Three-spin clusters in a Heisenberg magnet on two triangles that share a side

Site i has spin sᵢ and spin vector Sᵢ (ħ = 1). Enclose the lowest eigenvalue E₀ of
  (a) H = S₁·S₂ + S₁·S₃ + S₂·S₃ + 2S₂·S₄ + 3S₃·S₄, with all spins 1/2
  (b) H = 2S₁·S₂ + 3S₁·S₃ + 2S₂·S₃ + 3S₂·S₄ + 2S₃·S₄, with all spins 1/2

Bounds are rounded outwards (lower ones down, upper ones up). Percentages come from the rounded numbers as printed.

(a) Giving each term its own lowest eigenvalue, E₀ ≥ −6. On the doublets of three spins ½, the swaps 2Sᵢ·Sⱼ + ½ act as reflections in mirrors 60° apart. So a cluster with couplings u, v, w has the levels −(u + v + w)/4 ± R/2, with R² = u² + v² + w² − uv − uw − vw, and a quartet at (u + v + w)/4. Split H into these parts:
  S₁·S₂ + (2/3)S₂·S₄ has R² = 1 + 4/9 − 2/3 = 7/9, minimum −5/12 − √7/6
  S₁·S₃ + (3/2)S₃·S₄ has R² = 1 + 9/4 − 3/2 = 7/4, minimum −5/8 − √7/4
  S₂·S₃ + (4/3)S₂·S₄ + (3/2)S₃·S₄ has R² = 1 + 16/9 + 9/4 − 4/3 − 3/2 − 2 = 7/36, minimum −23/24 − √7/12
The shared terms add up: 2/3 + 4/3 = 2 for S₂·S₄; 3/2 + 3/2 = 3 for S₃·S₄. So E₀ ≥ −2 − √7/2 ≥ −3.3229.

For an upper bound, take 2a + b, where a = (1,2)(3,4), b = (1,3)(2,4) are products of singlets (↑↓ − ↓↑)/√2. Between two of them, Sᵢ·Sⱼ is −3/4 or 3/4 times the overlap if their bonds link i to j in an odd or even number of steps, and otherwise 0. So
  ⟨a|H|a⟩ = (3/4)(−1 − 3) = −3
  ⟨a|b⟩ = 1/2, ⟨a|H|b⟩ = (3/8)(−1 − 1 + 1 − 2 − 3) = −9/4
  ⟨b|H|b⟩ = (3/4)(−1 − 2) = −9/4
and ⟨H⟩ = [4·(−3) + 4·(−9/4) − 9/4]/[4 + 4·(1/2) + 1] = −93/28 ≤ −3.3214.

Hence −3.3229 ≤ E₀ ≤ −3.3214, a gap of 0.045% of the trial energy's depth below the spectrum's mean (at 0). Numerically (uncertified) E₀ ≈ −3.32288, so the upper bound has all of the slack, but for rounding.

(b) Term by term, E₀ ≥ −9. Split H into these parts:
  S₁·S₂ + S₁·S₃ + S₂·S₃ has R² = 1 + 1 + 1 − 1 − 1 − 1 = 0, minimum −3/4
  S₁·S₂ + 2S₂·S₄ has R² = 1 + 4 − 2 = 3, minimum −3/4 − √3/2
  2S₁·S₃ + S₃·S₄ has R² = 4 + 1 − 2 = 3, minimum −3/4 − √3/2
  S₂·S₃ + S₂·S₄ + S₃·S₄ has R² = 0, minimum −3/4
Here 1 + 1 = 2 for S₁·S₂, S₂·S₃, S₃·S₄; 1 + 2 = 3 for S₁·S₃; 2 + 1 = 3 for S₂·S₄. So E₀ ≥ −3 − √3 ≥ −4.7321.

For an upper bound, take a + 3b, where a = (1,2)(3,4), b = (1,3)(2,4). So
  ⟨a|H|a⟩ = (3/4)(−2 − 2) = −3
  ⟨a|b⟩ = 1/2, ⟨a|H|b⟩ = (3/8)(−2 − 3 + 2 − 3 − 2) = −3
  ⟨b|H|b⟩ = (3/4)(−3 − 3) = −9/2
and ⟨H⟩ = [−3 + 6·(−3) + 9·(−9/2)]/[1 + 6·(1/2) + 9] = −123/26 ≤ −4.7307.

Hence −4.7321 ≤ E₀ ≤ −4.7307, a gap of 0.030% of the trial energy's depth below the spectrum's mean (at 0). Numerically E₀ ≈ −4.73205, so the upper bound has all of the slack, but for rounding.